A Landau-level droplet of eight spin-polarized fermions at L = 52 with dipolar repulsion: bounds from smaller clusters

Eight spin-polarized fermions in the plane are restricted to one Landau level, with orbitals of angular momentum 0, 1, 2, … and total angular momentum L = 52, which leaves 919 states. A pair of relative angular momentum m (odd) has the energy V_m = 2(2m − 3)!!/(2m)!!, which is 1/r³ in the lowest level, scaled. Bound the least interaction energy E.

Bounds are rounded outwards (lower ones down, upper ones up), the certificate's constant down, and the first term of each S(x) up. Gaps come from the printed numbers.

The energy is Σ V_m n_m, where n_m ≥ 0 is the mean number of pairs with that m, so conditions on the n_m bound it from below. The m of the 28 pairs sum to 8/2 times the part of L that isn't in the centre of mass, so Σ m n_m ≤ 8·52/2 = 208, a mean m ≤ 52/7. The optimum, on the convex hull of V_m, is n₇ = 22 and n₉ = 6, with V₇ = 33/1024 and V₉ = 715/32768, so E ≥ 22·(33/1024) + 6·(715/32768) → 0.83.

The guiding-centre structure factor at wave number √x is a mean square. Averaged over directions, that says S(x) = 4 exp(x/2) + Σ n_m L_m(x) ≥ 0, with Laguerre's L_m. With the first term rounded up, that optimum has S(0.5) ≈ 5.14 + 22·(−0.518) + 6·(−0.453) ≈ −9.0. Imposing it at 19 points up to x = 5 gives 1.97, at n₃ ≈ 13.42, n₅ ≈ 2.19, n₉ ≈ 3.22, n₁₁ ≈ 4.68 and n₁₇ ≈ 4.49 (rounded afterwards). The rounded certificate is V_m ≥ 0.237 − 0.0146 m + 0.243 L_m(0.5) + 0.0178 L_m(1.2) + 0.0295 L_m(1.5) for m = 1, 3, …, 51, so E ≥ 28·0.237 − 0.0146·208 − 0.243·5.14 − 0.0178·7.29 − 0.0295·8.47 ≥ 1.97.

Clusters give another bound. Let e_k(M) be the least energy of k particles with angular momentum M. Any k of the eight have the same energy per pair as the whole, and a mean internal M ≤ 52(k − 1)/7, so the lower convex hull of e_k over all M ≤ 52 bounds that energy. Only M near the mean are listed, but the hull also takes in the others, bounded by diagonalization or by the hull for k − 1.
k = 3, mean M ≤ 104/7: for M = 10 to 19, e₃ ≥ 0.252, 0.2473, 0.1508, 0.1508, 0.1508, 0.1009, 0.1009, 0.1009, 0.0739, 0.0739. The hull rests on M = 12 and 15, so E ≥ (28/3)·[(1/21)·0.1508 + (20/21)·0.1009] ≥ 0.96.
k = 4, mean M ≤ 156/7: for M = 18 to 27, e₄ ≥ 0.4062, 0.4062, 0.3938, 0.3708, 0.2854, 0.2854, 0.2782, 0.2782, 0.2098, 0.2098. The hull rests on M = 22 and 26, so E ≥ (28/6)·[(13/14)·0.2854 + (1/14)·0.2098] ≥ 1.30.
k = 5, mean M ≤ 208/7: for M = 25 to 34, e₅ ≥ 1.074, 1.074, 1.0551, 1.0537, 1.0416, 0.5777, 0.5777, 0.5645, 0.5443, 0.4983. The hull rests on M = 25 and 30, so E ≥ (28/10)·[(2/35)·1.074 + (33/35)·0.5777] ≥ 1.69.
k = 6, mean M ≤ 260/7: for M = 33 to 42, e₆ ≥ 2.1144, 2.1144, 1.7007, 1.7007, 1.7007, 1.7007, 1.2622, 1.2622, 1.2441, 1.2228. The hull rests on M = 35 and 39, so E ≥ (28/15)·[(13/28)·1.7007 + (15/28)·1.2622] ≥ 2.73.

From above, the best single configuration, in the orbitals 0, 1, 6, 7, 8, 9, 10, 11, has n₁, n₃, …, n₁₅ ≈ 4.20, 5.65, 4.66, 3.58, 2.06, 1.45, 1.78, 1.85 and, from all its unrounded n_m, E ≤ 5.41. Diagonalization gives 2.87, 7.40, 4.52, 2.80, 2.25, 2.14, 1.92, 1.51 and E ≤ 4.28.
bound | largest matrix | E ≥ | gap/4.28 | time
pairs | 1 | 0.83 | 81% | –
pairs and S(x) | 1 | 1.97 | 54% | 30 ms
k = 3 | 30 | 0.96 | 78% | 20 ms
k = 4 | 185 | 1.30 | 70% | 60 ms
k = 5 | 1014 | 1.69 | 61% | 1 s
k = 6 | 1540 | 2.73 | 36% | 2 s

For L = 49 to 54, the best of these methods, rerun at each L (reaching k = 7, 7, 6, 6, 5 and 5, with clusters capped at 1,600 states), put E in [4.05, 4.91], [3.85, 4.91], [2.88, 4.75], [2.73, 4.28], [1.92, 4.28], [1.86, 4.18].